A donor with mass ratio 2 in a magnetic field of 3: a lower bound from the local energy, built term by term

An electron moves at distance r from a charge 1 fixed at the origin, and at distance ρ from the z axis. Its mass is 2 along z and 1 across, so throughout, the z terms of ∇² and of products of gradients are divided by 2. A magnetic field of strength 3 is parallel to z. In the symmetric gauge, and with spin left out, it adds 3²/8 times the squared distance from the axis. E is the lowest level with angular momentum 0 about the z axis. In the crystal's effective atomic units
  H = −∇²/2 + V, with V = 9ρ²/8 − 1/r.
A large variational calculation gives E ≈ 0.13083 (computed), and the continuum starts at 1.5. The task is to prove a lower bound without a basis set.

The configurations are 0 ≤ ρ ≤ r. The lowest state is unique and has no nodes, so it is a function of r and ρ. With Δ = ∇²,
  |∇r|² = 1/2 + ρ²/(2r²), |∇ρ|² = 1, ∇r·∇ρ = ρ/r, Δr = 2/r − ρ²/(2r³), Δρ = 1/ρ.

The local energy of φ = exp(−S) is
  W = Hφ/φ = V + ΔS/2 − |∇S|²/2.
For any state ψ of this form, integration by parts gives ⟨ψ|H − W|ψ⟩ = ∫|∇ψ − ψ∇φ/φ|²/2 ≥ 0, so E ≥ inf W (Barta's inequality). Here S must be finite inside the region. It may have cusps, but no kink across a surface, which would add a delta function to W. W is concave in the coefficients of S, so optimizing them is a convex problem with one constraint for each configuration, and only a few constraints are active. Adding a multiple of f to S changes W at the rate Δf/2 − ∇S·∇f. It can raise the best bound by at most its coefficient times the sum of these rates, weighted by the active constraints' Lagrange multipliers. Limits are for ε → 0⁺. Where W diverges, the constraint is that its leading coefficient is not negative, and the rates are those of that coefficient. The rates use the printed coefficients. Multipliers and optimized values are only computed. The multipliers add up to 1, apart from those where W diverges, and negligible ones are left out. “Proved” means that W ≥ the bound, with its denominators cleared, was verified rigorously for all configurations by Bernstein subdivision. Proved bounds are rounded down, and the gaps and their percentages come from the bounds and E as printed.

Start with S = αr, for which
  W = (α − 1)/r − αρ²/(4r³) − α²/4 − α²ρ²/(4r²) + 9ρ²/8.
With α = 1.6, E ≥ −0.64 is proved, which leaves a gap of 0.77 to the computed E.
At the optimum, the active constraints are:
  (1) r = 0.426, ρ = 0.426 (perpendicular to the axis): multiplier 0.8
  (2) r = 1/ε, ρ = 0 (far away, along the axis): W → −α²/4, multiplier 0.2
Constraint (1) lies on r = ρ, where
  W = (3α − 4)/(4ρ) − α²/2 + 9ρ²/8.

Each new term comes from a scan of simple ones, with constants sized from the variational wave function. Every candidate in turn is added, with all the coefficients roughly optimized, and one is picked by how much of the gap it closes, with a penalty for a long Δf. The other candidates shown are sampled afterwards, favouring those that gain, but leaving out any that beat it or nearly tie. Pairs of the candidates shown are tried too, though some may be skipped. A pair is kept only if it looks clearly better than those tried that include the term picked and have no tiny coefficient. The search also tries dropping a term that it added earlier, or changing any constant in it. These tries are reported only when they are adopted.

Round 1. About 55 candidates are tried for a term βf, including these:
  f = r²/(2 + r²), Δf = 2(10 + r² − 4ρ²)/(2 + r²)³.
  f = r², Δf = 5. It makes ε²W → −β² at r = 1/ε, ρ = 0, so β = 0.
  f = ρ⁴/r³, Δf = 16ρ²/r³ − 24ρ⁴/r⁵ + 15ρ⁶/(2r⁷).
  f = rρ²/(1 + r), Δf = 4r/(1 + r) + 6ρ²/(r(1 + r)) − ρ⁴/(2r³(1 + r)) − ρ⁴/(2r²(1 + r)²) − 7ρ²/(1 + r)² + rρ²/(1 + r)³ + ρ⁴/(r(1 + r)³).
With all the coefficients optimized again:
  f | rates at (1), (2) | weighted sum | best β | bound
  r²/(2 + r²) | 0.34, 0 | 0.27 | 0.72 | −0.46
  ρ⁴/r³ | −2.2, 0 | −1.8 | −0.098 | −0.50
  rρ²/(1 + r) | 0.56, 2 | 0.85 | 0.63 | −0.28
Keep rρ²/(1 + r), so that S = αr + βrρ²/(1 + r).
With β = 0.63 and α = 1.43, E ≥ −0.29 is proved, which leaves a gap of 0.42.
At the optimum, the active constraints are:
  (1) r = 0.33, ρ = 0.33 (perpendicular to the axis): multiplier 0.68
  (2) r = 1.02, ρ = 1.02 (perpendicular to the axis): multiplier 0.32

Round 2. About 55 candidates are tried for a term γf, including these:
  f = rρ²/(0.3 + r), Δf = 4r/(0.3 + r) + 6ρ²/(r(0.3 + r)) − ρ⁴/(2r³(0.3 + r)) − ρ⁴/(2r²(0.3 + r)²) − 7ρ²/(0.3 + r)² + rρ²/(0.3 + r)³ + ρ⁴/(r(0.3 + r)³).
  f = ρ³/r², Δf = 9ρ/r² − 13ρ³/r⁴ + 4ρ⁵/r⁶.
  f = ρ²/(0.3 + r), Δf = 4/(0.3 + r) − 6ρ²/(r(0.3 + r)²) + ρ⁴/(2r³(0.3 + r)²) + ρ⁴/(r²(0.3 + r)³) + ρ²/(0.3 + r)³.
  f = ρ⁴/(1 + r²), Δf = 16ρ²/(1 + r²) − 21ρ⁴/(1 + r²)² + 4r²ρ⁴/(1 + r²)³ + 4ρ⁶/(1 + r²)³.
  f = ρ⁴/(0.3 + r)³, Δf = 16ρ²/(0.3 + r)³ − 30ρ⁴/(r(0.3 + r)⁴) + 3ρ⁶/(2r³(0.3 + r)⁴) + 6ρ⁶/(r²(0.3 + r)⁵) + 6ρ⁴/(0.3 + r)⁵.
  f = ρ²/(0.3 + r)², Δf = 4/(0.3 + r)² − 12ρ²/(r(0.3 + r)³) + ρ⁴/(r³(0.3 + r)³) + 3ρ⁴/(r²(0.3 + r)⁴) + 3ρ²/(0.3 + r)⁴.
  f = r². It makes ε²W → −γ² at r = 1/ε, ρ = 0, so γ = 0.
With all the coefficients optimized again:
  f | rates at (1), (2) | weighted sum | best γ | bound
  rρ²/(0.3 + r) | 0.930, −2.04 | −0.020 | no gain (meaning under about 1% of what is left to gain)
  ρ³/r² | −1.6, −2.2 | −1.8 | −0.18 | 0.00
  ρ²/(0.3 + r) | 0.11, −1.8 | −0.50 | −0.46 | −0.06
  ρ⁴/(1 + r²) | 0.49, −1.6 | −0.18 | −0.081 | −0.27
  ρ⁴/(0.3 + r)³ | 0.40, −1.5 | −0.21 | −0.63 | −0.24
  ρ²/(0.3 + r)² | −1.4, −0.86 | −1.2 | −0.30 | −0.09
Keep ρ³/r², so that S = αr + βrρ²/(1 + r) + γρ³/r².
With γ = −0.18, β = 0.64 and α = 1.5, E ≥ −0.001 is proved, which leaves a gap of 0.13.
At the optimum, the active constraints are:
  (1) r = 0.85, ρ = 0.85 (perpendicular to the axis): multiplier 0.57
  (2) r = 0.334, ρ = 0.248 (at 48° to the axis): multiplier 0.43

Round 3. About 55 candidates are tried for a term δf, including these:
  f = ρ²/(0.3 + r).
  f = ρ²/(1 + r)², Δf = 4/(1 + r)² − 12ρ²/(r(1 + r)³) + ρ⁴/(r³(1 + r)³) + 3ρ⁴/(r²(1 + r)⁴) + 3ρ²/(1 + r)⁴.
  f = ρ, Δf = 1/ρ. It makes εW → δ/2 at r = 0.5 + ε, ρ = ε, so δ ≥ 0.
  f = ρ²/(r(2 + r)), Δf = 4/(r(2 + r)) − 5ρ²/(r³(2 + r)) + 3ρ⁴/(2r⁵(2 + r)) − 5ρ²/(r²(2 + r)²) + 3ρ⁴/(2r⁴(2 + r)²) + ρ²/(r(2 + r)³) + ρ⁴/(r³(2 + r)³).
  f = ρ²/(0.5 + ρ), Δf = 4/(0.5 + ρ) − 5ρ/(0.5 + ρ)² + 2ρ²/(0.5 + ρ)³.
  f = ρ³/r, Δf = 9ρ/r − 7ρ³/r³ + 3ρ⁵/(2r⁵).
  f = ρ⁴/(r³(1 + r)), Δf = 16ρ²/(r³(1 + r)) − 24ρ⁴/(r⁵(1 + r)) + 15ρ⁶/(2r⁷(1 + r)) − 7ρ⁴/(r⁴(1 + r)²) + 7ρ⁶/(2r⁶(1 + r)²) + ρ⁴/(r³(1 + r)³) + ρ⁶/(r⁵(1 + r)³).
With all the coefficients optimized again:
  f | rates at (1), (2) | weighted sum | best δ | bound
  ρ²/(0.3 + r) | −1.4, 1.4 | −0.20 | −0.25 | 0.032
  ρ²/(1 + r)² | −0.49, 0.50 | −0.064 | −0.61 | 0.026
  ρ | −1.4, 0.99 | −0.37 | no gain
  ρ²/(r(2 + r)) | −0.56, 0.55 | −0.083 | −0.25 | 0.013
  ρ²/(0.5 + ρ) | −1.08, 1.15 | −0.12 | −0.13 | 0.016
  ρ³/r | −1.6, 1.7 | −0.18 | −0.087 | 0.012
  ρ⁴/(r³(1 + r)) | −1.1, 2.3 | 0.36 | 0.11 | 0.024
Keep ρ²/(0.3 + r), so that S = αr + βrρ²/(1 + r) + γρ³/r² + δρ²/(0.3 + r).
With δ = −0.25, γ = −0.112, β = 0.66 and α = 1.65, E ≥ 0.026 is proved, which leaves a gap of 0.10.
At the optimum, the active constraints are:
  (1) r = 0.49, ρ = 0.32 (at 41° to the axis): multiplier 0.46
  (2) r = 0.4, ρ = 0.4 (perpendicular to the axis): multiplier 0.29
  (3) r = 1.15, ρ = 1.15 (perpendicular to the axis): multiplier 0.25

Round 4. About 50 candidates are tried for a term ηf, including these:
  f = r². It makes ε²W → −η² at r = 1/ε, ρ = 0, so η = 0.
  f = ln(0.5 + ρ²), Δf = 8/(1 + 2ρ²)².
  f = ρ²/(0.3 + r)².
  f = ρ⁴/(1 + r)², Δf = 16ρ²/(1 + r)² − 20ρ⁴/(r(1 + r)³) + ρ⁶/(r³(1 + r)³) + 3ρ⁶/(r²(1 + r)⁴) + 3ρ⁴/(1 + r)⁴.
  f = ρ⁴/(r³(0.3 + r)), Δf = 16ρ²/(r³(0.3 + r)) − 24ρ⁴/(r⁵(0.3 + r)) + 15ρ⁶/(2r⁷(0.3 + r)) − 7ρ⁴/(r⁴(0.3 + r)²) + 7ρ⁶/(2r⁶(0.3 + r)²) + ρ⁴/(r³(0.3 + r)³) + ρ⁶/(r⁵(0.3 + r)³).
  f = r²/(2 + r), Δf = 5/(2 + r) − 4r/(2 + r)² − 3ρ²/(2r(2 + r)²) + r²/(2 + r)³ + ρ²/(2 + r)³.
  f = ρ²/(1 + r), Δf = 4/(1 + r) − 6ρ²/(r(1 + r)²) + ρ⁴/(2r³(1 + r)²) + ρ⁴/(r²(1 + r)³) + ρ²/(1 + r)³.
With all the coefficients optimized again:
  f | rates at (1), (2), (3) | weighted sum | best η | bound
  ln(0.5 + ρ²) | 1.7, 0.43, −2.6 | 0.26 | 0.18 | 0.058
  ρ²/(0.3 + r)² | 0.80, −1.4, −0.75 | −0.23 | −0.058 | 0.038
  ρ⁴/(1 + r)² | 0.261, 0.279, −1.14 | −0.084 | −0.12 | 0.042
  ρ⁴/(r³(0.3 + r)) | 2.85, −4.24, −0.933 | −0.15 | −0.029 | 0.036
  r²/(2 + r) | 0.43, 0.39, −0.86 | 0.096 | 0.52 | 0.067
  ρ²/(1 + r) | 0.733, 0.172, −1.42 | 0.032 | 0.23 | 0.035
Keep r²/(2 + r), so that S = αr + βrρ²/(1 + r) + γρ³/r² + δρ²/(0.3 + r) + ηr²/(2 + r).
With η = 0.52, δ = −0.22, γ = −0.117, β = 0.543 and α = 1.463, E ≥ 0.066 is proved, which leaves a gap of 0.065.

In all, S = 1.463r + 0.543rρ²/(1 + r) − 0.117ρ³/r² − 0.22ρ²/(0.3 + r) + 0.52r²/(2 + r)
gives E ≥ 0.066. The gap is 8.4% of the first one, and 4.7% of the binding energy. Optimized, all the terms give 0.067, and leaving out one that was added earlier would give:
  without rρ²/(1 + r): −0.39
  without ρ³/r²: −0.045
  without ρ²/(0.3 + r): 0.022